Building a superpotential for a charge with two screening lengths, one function at a time

In the continuum in three dimensions, H = −½∇² + V(r) in atomic units, with V(r) = −(12e^(−r) + 10e^(−10r))/r. Bound the lowest level E with ℓ = 0 and with ℓ = 1 by factorizing H. Errors are relative to the binding energy.

Bounds are rounded outwards (lower ones down, upper ones up). Errors come from the printed numbers, unless stated otherwise; those marked "under" are worst cases, rounded up.

For ℓ = 0 and any φ(r), let A = d/dr − 1/r + φ. On reduced radial functions H = ½A†A + L, where L = V + ½(φ′ + 2φ/r − φ²), so E ≥ inf L (Barta), as A†A ≥ 0. If the solution of Au = 0 has a finite norm and energy, it gives the upper bound ⟨L⟩. Maximizing inf L is a convex problem. Of 27 candidate terms, each step adds the one that does best and can be rounded and proved in interval arithmetic, with near ties going to the shorter formula. A few of the others, picked by rank, are compared with it, using unrounded and uncertified optima. The tables give each step's bounds, L at a few radii, and the time to round and prove the lower bound. Errors are measured from the middle of the node count's interval.

1. Alone, 1/(0.2 + r) leaves an error of 25%. Using e^(−5r) instead would make it 1.3 times as large, and using a constant instead would make it 2.3 times as large. With φ = 5/(0.2 + r), L = 5/(r(0.2 + r)) − 15/(0.2 + r)² − 12e^(−r)/r − 10e^(−10r)/r ≥ −197, tightest at r ≈ 0.036. Here u = r (0.2 + r)⁻⁵.
2. Adding a constant removes 99% of the error. That gain would be 96% as large with r/(0.04 + r²), 93% with r e^(−25r²) and under 1% with 1/r. With φ = 0.89/(0.2 + r) + 17.68, L = 17.68/r − 156.2912 + 0.89/(r(0.2 + r)) − 15.7352/(0.2 + r) − 0.84105/(0.2 + r)² − 12e^(−r)/r − 10e^(−10r)/r ≥ −157.58, tightest at r ≈ 0.040 and 0.33. Here u = r (0.2 + r)^(−0.89) exp(−17.68r).
3. Adding e^(−20r) removes 98% of the error. That gain would be 96% as large with 1/(0.1 + r), 89% with r/(0.01 + r²) and under 1% with 1/r. With φ = 0.978/(0.2 + r) + 17.4264 − 0.314e^(−20r), L = 17.4264/r − 151.83970848 + 0.978/(r(0.2 + r)) − 17.0430192/(0.2 + r) − 0.967242/(0.2 + r)² − 12e^(−r)/r − 10e^(−10r)/r − 0.314e^(−20r)/r + 8.6118896e^(−20r) + 0.307092e^(−20r)/(0.2 + r) − 0.049298e^(−40r) ≥ −157.024, tightest at r ≈ 0.025 and 0.094.
4. Adding r e^(−5r) removes 93% of the error. That gain would be 97% as large with e^(−10r). With φ = 0.949/(0.2 + r) + 17.5935 − 0.33819e^(−20r) − 1.0785r e^(−5r), φ′ = −0.949/(0.2 + r)² + 6.7638e^(−20r) + 1.0785(5r − 1)e^(−5r) and L ≥ −157.01224, tightest at r ≈ 0.017, 0.063 and 0.16.

A validated node count gives −157.011418 < E < −157.011416.
step | lower | error | upper | error | L(0.008) | L(0.032) | L(0.064) | L(0.11) | L(0.2) | time
1 | −197 | 25% | −147.5 | 6.1% | 16 | −195 | −178 | −137 | −87 | 10 ms
2 | −157.58 | 0.36% | −157.01100 | 0.00027% | −148.47 | −157.47 | −157.30 | −156.96 | −157.25 | 30 ms
3 | −157.024 | 0.0080% | −157.0114088 | 5.2×10⁻⁶% | −156.923 | −157.022 | −157.019 | −157.021 | −156.883 | 0.1 s
4 | −157.01224 | 0.00052% | −157.0114168 | under 8×10⁻⁷% | −157.00529 | −157.01158 | −157.01221 | −157.01135 | −157.00825 | 0.2 s

Refitting without one term multiplies the final unrounded error by 11000 (1/(0.2 + r)), 1600 (a constant), 180 (e^(−20r)) and 15 (r e^(−5r)). At step 3 the dual optimum (uncertified), the lowest-energy distribution that these terms can't rule out, puts probabilities 0.354 and 0.646 at r ≈ 0.0248 and 0.0965. Its ⟨r⟩ ≈ 0.0711 and ⟨V⟩ ≈ −377 compare with the true 0.0723 and −378.

For ℓ = 1, L = V + ½(φ′ + 4φ/r − φ²).

1. Alone, 1/(0.5 + r) leaves an error of 18%. Using e^(−r) instead would make it 1.4 times as large, and using 1/√r instead would make it 2.9 times as large. With φ = 5.6/(0.5 + r), L = 11.2/(r(0.5 + r)) − 18.48/(0.5 + r)² − 12e^(−r)/r − 10e^(−10r)/r ≥ −13.8, tightest at r ≈ 0.24. Here u = r² (0.5 + r)^(−5.6).
2. Adding e^(−2r) removes 67% of the error. That gain would be 87% as large with r e^(−10r). With φ = 10/(0.5 + r) − 9e^(−2r), L = 20/(r(0.5 + r)) − 55/(0.5 + r)² − 12e^(−r)/r − 18e^(−2r)/r + 9e^(−2r) + 90e^(−2r)/(0.5 + r) − 40.5e^(−4r) − 10e^(−10r)/r ≥ −12.4, tightest at r ≈ 0.34. Here u = r² (0.5 + r)⁻¹⁰ exp(−4.5e^(−2r)).
3. Adding r/(1 + r²) removes 98% of the error. That gain would be 99% as large with e^(−r). With φ = 17.9/(0.5 + r) − 24.7014e^(−2r) − 4.997r/(1 + r²), φ′ = −71.6/(1 + 2r)² + 49.4028e^(−2r) + 4.997(1 + r)(r − 1)/(1 + r²)² and L ≥ −11.715, tightest at r ≈ 0.15 and 0.34.

A validated node count gives −11.701520 < E < −11.701519.
step | lower | error | upper | error | L(0.07) | L(0.18) | L(0.32) | L(0.52) | L(1) | time
1 | −13.8 | 18% | −10.83 | 7.4% | −7.0 | −13.3 | −13.3 | −10.5 | −5.2 | 10 ms
2 | −12.4 | 6.0% | −11.679 | 0.19% | −7.88 | −11.28 | −12.38 | −11.91 | −9.37 | 20 ms
3 | −11.715 | 0.12% | −11.70133 | 0.0016% | −11.468 | −11.713 | −11.713 | −11.713 | −11.421 | 60 ms

At step 3 the dual optimum (uncertified), the lowest-energy distribution that these terms can't rule out, puts probabilities 0.29, 0.47 and 0.24 at r ≈ 0.143, 0.377 and 0.513. Its ⟨r⟩ ≈ 0.342 and ⟨V⟩ ≈ −39.9 compare with the true 0.349 and −39.8.

These factorizations alone put the excitation energy between 145.296 and 145.311.